A ladder of bounds on the lowest ¹A₁′, ³A₂″ and ³E′ levels of H₆⁴⁺ (centred trigonal bipyramid, R = 1.25 bohr)

Two electrons move in the continuum around fixed nuclei: H(2) and H(3) are the poles of a trigonal bipyramid and H(4), H(5) and H(6) its equator, all at a distance R from H(1) at its centre, where R = 1.25. In atomic units Ĥ = h₁ + h₂ + 1/r₁₂, with h = −∇²/2 − 1/r_H(1) − 1/r_H(2) − 1/r_H(3) − 1/r_H(4) − 1/r_H(5) − 1/r_H(6). Energies omit the nuclear repulsion, 5·1/1.25 + 6·1/1.7678 + 3·1/2.1651 + 1/2.5 ≈ 9.180. The point group is D3h, with H(1) at (0, 0, 0), H(2) at (0, 0, 1.25) and H(4) at (1.25, 0, 0) and the others placed by symmetry. In each of the sectors ¹A₁′ (totally symmetric), ³A₂″ (transforming like z) and ³E′ (transforming like x), the levels are E₀ ≤ E₁ ≤ …, with each multiplet counted once. Enclose E₀.

Bounds are rounded outwards (lower ones and ρ down, upper ones up). Percentage gaps come from the printed numbers.

The simplest bound unites the centres. With the hydrogen-like g_A = −∇²/2 − 6/r_A, h = (1/6)g_H(1) + (1/6)g_H(2) + (1/6)g_H(3) + (1/6)g_H(4) + (1/6)g_H(5) + (1/6)g_H(6), so dropping the repulsion and filling each g's shells gives at least −36 for singlets (1s²) and −22.5 for triplets (1s 2s). The states of h below −0.85 are counted by the eigenvalues above 1 of its Birman–Schwinger kernel. Expanding that in 1710 Sturmians, with a bound on the rest, shows that eigenvalue number 30 is at most 0.966, so there are only 29: 6×a₁′ + 4×a₂″ + 6×e′ + 3×e″ + a₂′. Gaussian orbitals |i⟩ approximate those, and 2×a₁′ + e′ + e″ more allow for correlation. Bounds on their residuals prove h ≥ Σ eᵢ|i⟩⟨i| − 0.85(1 − P), where P projects on all 35. These are the main ones used below, with their radius about the centre of charge, their mean inverse distance from each kind of centre (which shows where they sit) and their e:

orbital | √⟨r²⟩ | ⟨1/r_H(1)⟩ | ⟨1/r_H(2)⟩ | ⟨1/r_H(4)⟩ | e
1a₁′ | 1.05 | 1.42 | 0.79 | 0.78 | −4.228
1a₂″ | 1.52 | 0.80 | 0.96 | 0.58 | −2.994
1e′ | 1.54 | 0.79 | 0.58 | 0.80 | −2.891
2a₁′ | 2.04 | 0.84 | 0.69 | 0.51 | −2.171
3a₁′ | 2.0 | 0.67 | 0.66 | 0.63 | −2.109
2e′ | 2.2 | 0.55 | 0.46 | 0.57 | −1.802
2a₂″ | 3.1 | 0.44 | 0.46 | 0.37 | −1.490
3e′ | 3.1 | 0.44 | 0.37 | 0.41 | −1.454
3a₂″ | 3.0 | 0.40 | 0.44 | 0.38 | −1.170
4e′ | 3.2 | 0.37 | 0.39 | 0.36 | −1.133

¹A₁′ has 8·9/2 (a₁′⊗a₁′) + 4·5/2 (a₂″⊗a₂″) + 7·8/2 (e′⊗e′) + 4·5/2 (e″⊗e″) + 1·2/2 (a₂′⊗a₂′) = 85 configurations. ³A₂″ has 8·4 (a₁′⊗a₂″) + 7·4 (e′⊗e″) = 60 configurations. ³E′ has 8·7 (a₁′⊗e′) + 4·4 (a₂″⊗e″) + 7·6/2 (e′⊗e′) + 7·1 (e′⊗a₂′) + 4·3/2 (e″⊗e″) = 106 configurations. Without repulsion a configuration has its bare energy, the sum of its e. A state with an electron outside P is only known to lie above −4.228 − 0.85 = −5.078, a ceiling on every bound from these orbitals. Bazley's projection restores part of the repulsion: by Cauchy–Schwarz, 1/r₁₂ is at least the operator that is (Q r₁₂ Q)⁻¹ on a set Q of configurations and 0 elsewhere, so that replacement lowers every level.

Alone in Q, a configuration is lifted by 1/⟨r₁₂⟩, which is less than its true ⟨1/r₁₂⟩, while the others stay at their bare energies. The lowest few are:

sector | configuration | bare | ⟨r₁₂⟩ | bare + 1/⟨r₁₂⟩ | ⟨1/r₁₂⟩
¹A₁′ | (1a₁′)² | −4.228 − 4.228 = −8.456 | 1.362 | −7.72 | 0.952
¹A₁′ | 1a₁′ 2a₁′ | −4.228 − 2.171 = −6.399 | 2.065 | −5.91 | 0.710
¹A₁′ | 1a₁′ 3a₁′ | −4.228 − 2.109 = −6.337 | 2.043 | −5.85 | 0.650
¹A₁′ | (1a₂″)² | −2.994 − 2.994 = −5.988 | 1.937 | −5.47 | 0.725
³A₂″ | 1a₁′ 1a₂″ | −4.228 − 2.994 = −7.222 | 1.939 | −6.71 | 0.590
³A₂″ | 1a₁′ 2a₂″ | −4.228 − 1.490 = −5.718 | 3.056 | −5.39 | 0.390
³A₂″ | 1a₁′ 3a₂″ | −4.228 − 1.170 = −5.398 | 2.988 | −5.06 | 0.391
³A₂″ | 1a₂″ 2a₁′ | −2.994 − 2.171 = −5.165 | 2.692 | −4.79 | 0.465
³E′ | 1a₁′ 1e′ | −4.228 − 2.891 = −7.119 | 1.932 | −6.60 | 0.592
³E′ | 1a₁′ 2e′ | −4.228 − 1.802 = −6.030 | 2.272 | −5.59 | 0.510
³E′ | 1a₁′ 3e′ | −4.228 − 1.454 = −5.682 | 3.095 | −5.36 | 0.387
³E′ | 1a₁′ 4e′ | −4.228 − 1.133 = −5.361 | 3.161 | −5.04 | 0.367

With Q made of all configurations of the lowest orbitals (19 s in all), each sector's first two levels are bounded as follows:

orbitals | size of Q in ¹A₁′ | E₀ ≥ | E₁ ≥ | size of Q in ³A₂″ | E₀ ≥ | E₁ ≥ | size of Q in ³E′ | E₀ ≥ | E₁ ≥
1 | 1 | −7.722 | −6.399 | 0 | −7.222 | −5.718 | 0 | −7.119 | −6.030
2 | 2 | −7.711 | −6.399 | 1 | −6.707 | −5.718 | 0 | −7.119 | −6.030
4 | 3 | −7.692 | −6.399 | 1 | −6.707 | −5.718 | 1 | −6.602 | −6.030
5 | 5 | −7.668 | −6.337 | 2 | −6.689 | −5.718 | 2 | −6.595 | −6.030
8 | 10 | −7.660 | −5.878 | 3 | −6.689 | −5.718 | 7 | −6.584 | −5.682
13 | 16 | −7.653 | −5.873 | 9 | −6.677 | −5.398 | 14 | −6.573 | −5.586
18 | 32 | −7.647 | −5.857 | 19 | −6.675 | −5.379 | 29 | −6.571 | −5.584
29 | 59 | −7.644 | −5.854 | 42 | −6.672 | −5.370 | 72 | −6.568 | −5.571
31 | 74 | −7.632 | −5.840 | 50 | −6.669 | −5.367 | 84 | −6.565 | −5.571
35 | 85 | −7.629 | −5.839 | 60 | −6.668 | −5.365 | 106 | −6.563 | −5.563

For a normalized ψ of K symmetrized correlated Gaussians, λ = ⟨Ĥ⟩ is an upper bound and r = (Ĥ − λ)ψ is the residual. If λ < ρ ≤ E₁, then (Ĥ − E₀)(Ĥ − ρ) ≥ 0, which gives Temple's E₀ ≥ λ − ‖r‖²/(ρ − λ). Even with half its kinetic energy, h is certified to stay above −5.1. So with T the electrons' kinetic energy and any s > 0, Ĥ + c ≥ (T + s)/2 for c = 10.2 + s/2. Dividing the product by Ĥ + c discounts the residual's short wavelengths, and gives the weighted bound E₀ ≥ λ − μ(ρ + c)/(ρ − λ) for a certified μ ≥ 2⟨r|(T + s)⁻¹|r⟩. Both norms are rounded up far enough to cover the rounding of λ.

¹A₁′ has ρ = −5.839, s = 2 and c = 11.2:

K | λ | ‖r‖² | μ | Temple's bound | weighted bound | seconds
2 | −7.493 | 1.95 | 0.185 | −8.68 | −8.093 | 0.09
4 | −7.556 | 1.53 | 0.0670 | −8.448 | −7.766 | 0.2
8 | −7.5782 | 0.884 | 0.0157 | −8.087 | −7.6266 | 0.5
16 | −7.5827 | 0.447 | 0.00449 | −7.840 | −7.5966 | 1.5
32 | −7.58432 | 0.209 | 0.000825 | −7.705 | −7.58686 | 4.6
64 | −7.584596 | 0.108 | 9.70×10⁻⁵ | −7.6465 | −7.584894 | 19
128 | −7.5846278 | 0.0366 | 9.38×10⁻⁶ | −7.6056 | −7.5846567 | 86

In the last row ρ − λ = 1.7456278, so the weighted bound subtracts 9.38×10⁻⁶·5.361/1.7456278 ≤ 0.0000289.

³A₂″ has ρ = −5.365, s = 2 and c = 11.2:

K | λ | ‖r‖² | μ | Temple's bound | weighted bound | seconds
2 | −6.575 | 1.54 | 0.142 | −7.85 | −7.260 | 0.2
4 | −6.625 | 1.28 | 0.0556 | −7.65 | −6.883 | 0.3
8 | −6.6444 | 0.643 | 0.0143 | −7.147 | −6.7097 | 0.7
16 | −6.6493 | 0.446 | 0.00389 | −6.997 | −6.6670 | 2.2
32 | −6.65066 | 0.197 | 0.000611 | −6.804 | −6.65344 | 6.7
64 | −6.650883 | 0.0700 | 7.29×10⁻⁵ | −6.7054 | −6.651214 | 23
128 | −6.6509068 | 0.0337 | 8.95×10⁻⁶ | −6.6772 | −6.6509475 | 88

In the last row ρ − λ = 1.2859068, so the weighted bound subtracts 8.95×10⁻⁶·5.835/1.2859068 ≤ 0.0000407.

³E′ has ρ = −5.563, s = 2 and c = 11.2:

K | λ | ‖r‖² | μ | Temple's bound | weighted bound | seconds
2 | −6.464 | 1.51 | 0.148 | −8.14 | −7.390 | 0.09
4 | −6.508 | 1.29 | 0.0726 | −7.88 | −6.942 | 0.2
8 | −6.536 | 0.690 | 0.0188 | −7.246 | −6.645 | 0.6
16 | −6.5435 | 0.395 | 0.00469 | −6.947 | −6.5705 | 2.6
32 | −6.54521 | 0.206 | 0.000930 | −6.755 | −6.55055 | 6.3
64 | −6.545528 | 0.0844 | 0.000131 | −6.6315 | −6.546280 | 28
128 | −6.545570 | 0.0474 | 2.41×10⁻⁵ | −6.5939 | −6.545709 | 110

In the last row ρ − λ = 0.982570, so the weighted bound subtracts 2.41×10⁻⁵·5.637/0.982570 ≤ 0.000139.

Here are the lower bounds together. In brackets is each one's gap to the best upper bound, relative to the ionization energy (the ion's ground energy, from a separate trial function, less this level's upper bound: −4.227 + 7.584 = 3.357 for ¹A₁′, −4.227 + 6.650 = 2.423 for ³A₂″, −4.227 + 6.545 = 2.318 for ³E′).

method | ¹A₁′ | ³A₂″ | ³E′
united centres | −36 (846%) | −22.5 (654%) | −22.5 (688%)
bare | −8.456 (26%) | −7.222 (24%) | −7.119 (25%)
Bazley, one configuration | −7.722 (4.1%) | −6.707 (2.3%) | −6.602 (2.4%)
Bazley, 35 orbitals | −7.629 (1.3%) | −6.668 (0.71%) | −6.563 (0.75%)
Temple | −7.6056 (0.62%) | −6.6772 (1.1%) | −6.5939 (2.1%)
weighted | −7.5846567 (0.00086%) | −6.6509475 (0.0017%) | −6.545709 (0.0060%)
E₀ ∈ | [−7.5846567, −7.5846278] | [−6.6509475, −6.6509068] | [−6.545709, −6.545570]

³A₂″ − ¹A₁′ is in [0.9336803, 0.9337499], and the first row whose bound on ³A₂″ proves that order is "bare". ³E′ − ¹A₁′ is in [1.0389188, 1.0390867], and the first row whose bound on ³E′ proves that order is "bare". Adding at least 9.179 for the centres puts ¹A₁′ above 1.594, at least 2.594 above separated ground-state H + H + H⁺ + H⁺ + H⁺ + H⁺ (−1/2 − 1/2 = −1). Adding at least 9.179 for the centres puts ³A₂″ above 2.528, at least 3.528 above separated ground-state H + H + H⁺ + H⁺ + H⁺ + H⁺. The lowest triplet is ³A₂″, as the same methods give ³E′ ≥ −6.545709, ³A₁′ ≥ −5.909, ³E″ ≥ −5.523 and at least −5.283 in every other sector. The last trial functions have these means, which are not bounds (Σ runs over the electrons, and equivalent centres are averaged):

state | kinetic energy | r₁₂ | 1/r₁₂ | Σ1/r_H(1) | Σ1/r_H(2) | Σ1/r_H(4)
¹A₁′ | 1.943 | 1.57 | 0.795 | 2.582 | 1.562 | 1.539
³A₂″ | 2.391 | 2.07 | 0.549 | 2.111 | 1.734 | 1.337
³E′ | 2.369 | 2.06 | 0.551 | 2.103 | 1.346 | 1.557